Classical spins with compass and single-ion terms on the 1/5-depleted square lattice, with J₁, J₁′, K₁′ and A

The infinite 1/5-depleted square lattice consists of the integer points (x, y) with x + 2y not divisible by 5, with metric R² = x² + y². Each site has a classical unit vector S in three dimensions, and each pair of class 1 has the energy J₁ S·S′ and each pair of class 1′ has the energy J₁′ S·S′ + K₁′(n·S)(n·S′). For the separation (x, y) from S to S′, n is the shortest integer vector along (x, y, 0). Each site adds A S_z².

class | R² | example | pairs per site
1 | 1 | (1,0) to (2,0) | 1
1′ | 1 | (0,1) to (1,1) | 1/2

Bound the ground-state energy per site, E₀, for (J₁, J₁′, K₁′, A) = (4, −2, −3, 3), (−2, −1, −2, 2), (2, 2, 2, −3) and (−4, −1, 2, 3).

Decimal bounds are rounded outwards (lower ones down, upper ones up). Gaps come from the printed bounds.

The Luttinger–Tisza method relaxes |S| = 1 on every site to ⟨|S|²⟩ = 1 on average. The energy is then a quadratic form in Fourier modes, so E₀ ≥ min λ(k), where λ is the lowest eigenvalue of Λ = ½ Σ M e^(ik·r), summed over the separations r from one sublattice to another, with M the matrix of a bond S·MS′ (and twice the single-ion matrix at r = 0). Here k·r = ux + vy, and the sublattices are those of (0,1), (0,2), (1,0) and (1,1). The nonzero upper entries are
Λ(1x,2x) = Λ(1y,2y) = Λ(1z,2z) = Λ(3x,4x) = Λ(3y,4y) = Λ(3z,4z) = (1/2)J₁ e^(iv)
Λ(1x,3x) = Λ(1y,3y) = Λ(1z,3z) = Λ(2x,4x) = Λ(2y,4y) = Λ(2z,4z) = (1/2)J₁ e^(−iu)
Λ(1x,4x) = (1/2)J₁′ e^(iu) + (1/2)K₁′ e^(iu)
Λ(1y,4y) = Λ(1z,4z) = (1/2)J₁′ e^(iu)
Λ(1z,1z) = Λ(2z,2z) = Λ(3z,3z) = Λ(4z,4z) = A
Λ(2x,3x) = Λ(2z,3z) = (1/2)J₁′ e^(iv)
Λ(2y,3y) = (1/2)J₁′ e^(iv) + (1/2)K₁′ e^(iv)

Symmetric points of the zone, with some exact eigenvalues, are:
k₁ = (0°, 0°): (−J₁′ − K₁′)/2 (×2), −J₁′/2 (×2), (2A − J₁′)/2 (×2), (J₁′ + 2A − 2J₁)/2, (2J₁ + J₁′ + 2A)/2, and four more
k₂ = (36°, 72°): (−J₁′ − K₁′)/2, −J₁′/2, J₁′/2, (2A − J₁′)/2, (J₁′ + K₁′)/2, (J₁′ + 2A)/2, and six more
k₃ = (108°, 36°): (2A − 2J₁ − J₁′)/2, J₁′/2 (×2), (J₁′ + K₁′)/2 (×2), (2J₁ − J₁′ + 2A)/2, (J₁′ + 2A)/2 (×2), and four more

For (4, −2, −3, 3), the largest singular value of M is 4 in class 1 and 5 in class 1′, and the single-ion term is at least 0, so term by term E₀ ≥ −4 − (1/2)·5 = −13/2.
In floating point, λ = −5.8197, −5.1161, −5/2 at the symmetric points. The least found is −5.8197, at k₁. A grid of N steps along each reciprocal period misses at most B(2π/N)²/8, where B sums bounds on Λ's second derivatives in those phases. With B = 8/5, the grids N = 8, 64, 8192 (refined only where needed, in interval arithmetic) each have the least λ = −5.8197, and so prove E₀ ≥ −5.95, −5.8217, −5.8198, in 0.1 s.
Coplanar spins with periods (2,−1), (1,2), pointing along [1277,−1539,0] at (1,0), (0,2); [−1539,1277,0] at (0,1), (1,1), have energies per site, coupling by coupling, of (−3.9313, −1, −0.8884, 0) and E ≤ −5.8197. So −5.8198 ≤ E₀ ≤ −5.8197. Relative to the size of the upper bound, the gaps were 12% (terms) and 0.0017% (Luttinger–Tisza, all from the grid and rounding).

For (−2, −1, −2, 2), the largest singular value of M is 2 in class 1 and 3 in class 1′, and the single-ion term is at least 0, so term by term E₀ ≥ −2 − (1/2)·3 = −7/2.
Here λ = −3.0616, −2.7361, −3/2 at the symmetric points. The least found is −3.0616, at k₁. With B = 22/25, the grids N = 8, 64, 8192 each have the least λ = −3.06155, and so prove E₀ ≥ −3.130, −3.0627, −3.0616, in 0.1 s.
Coplanar spins with periods (2,−1), (1,2), pointing along [1231,1576,0] at (1,0), (0,2); [1576,1231,0] at (0,1), (1,1), have energies (−1.94047, −1/2, −0.62108, 0) and E ≤ −3.0615. So −3.0616 ≤ E₀ ≤ −3.0615. The gaps were 14% (terms) and 0.0033% (Luttinger–Tisza, all from the grid and rounding).

For (2, 2, 2, −3), the largest singular value of M is 2 in class 1 and 4 in class 1′, and the single-ion term is at least −3, so term by term E₀ ≥ −2 − (1/2)·4 − 3 = −7.
Here λ = −4, −5.2361, −6 at the symmetric points. The least found is −6, at k₃. With B = 26/25, the grids N = 8, 64, 8192 each have the least λ = −6, and so prove E₀ ≥ −6.081, −6.0013, −6.0001, in 0.1 s.
Collinear spins with periods (3,1), (−1,3), pointing along [0,0,1] at (1,0), (0,1), (3,0), (2,1); [0,0,−1] at (2,0), (1,1), (0,2), (2,2), have energies (−2, −1, 0, −3) and E = −6. So −6.0001 ≤ E₀ ≤ −6. The gaps were 17% (terms) and 0.0017% (Luttinger–Tisza, all from the grid and rounding).

For (−4, −1, 2, 3), the largest singular value of M is 4 in class 1 and 1 in class 1′, and the single-ion term is at least 0, so term by term E₀ ≥ −4 − (1/2)·1 = −9/2.
Here λ = −4.0311, −9/2, −4.0311 at the symmetric points. The least found is −9/2, at k₂.
Collinear spins with periods (1,2), (4,−2), pointing along [1,0,0] at (1,0), (2,0), (1,1), (2,1); [−1,0,0] at (0,1), (0,2), (3,0), (0,3), have energies (−4, 0, −1/2, 0) and E = −9/2. So E₀ = −9/2.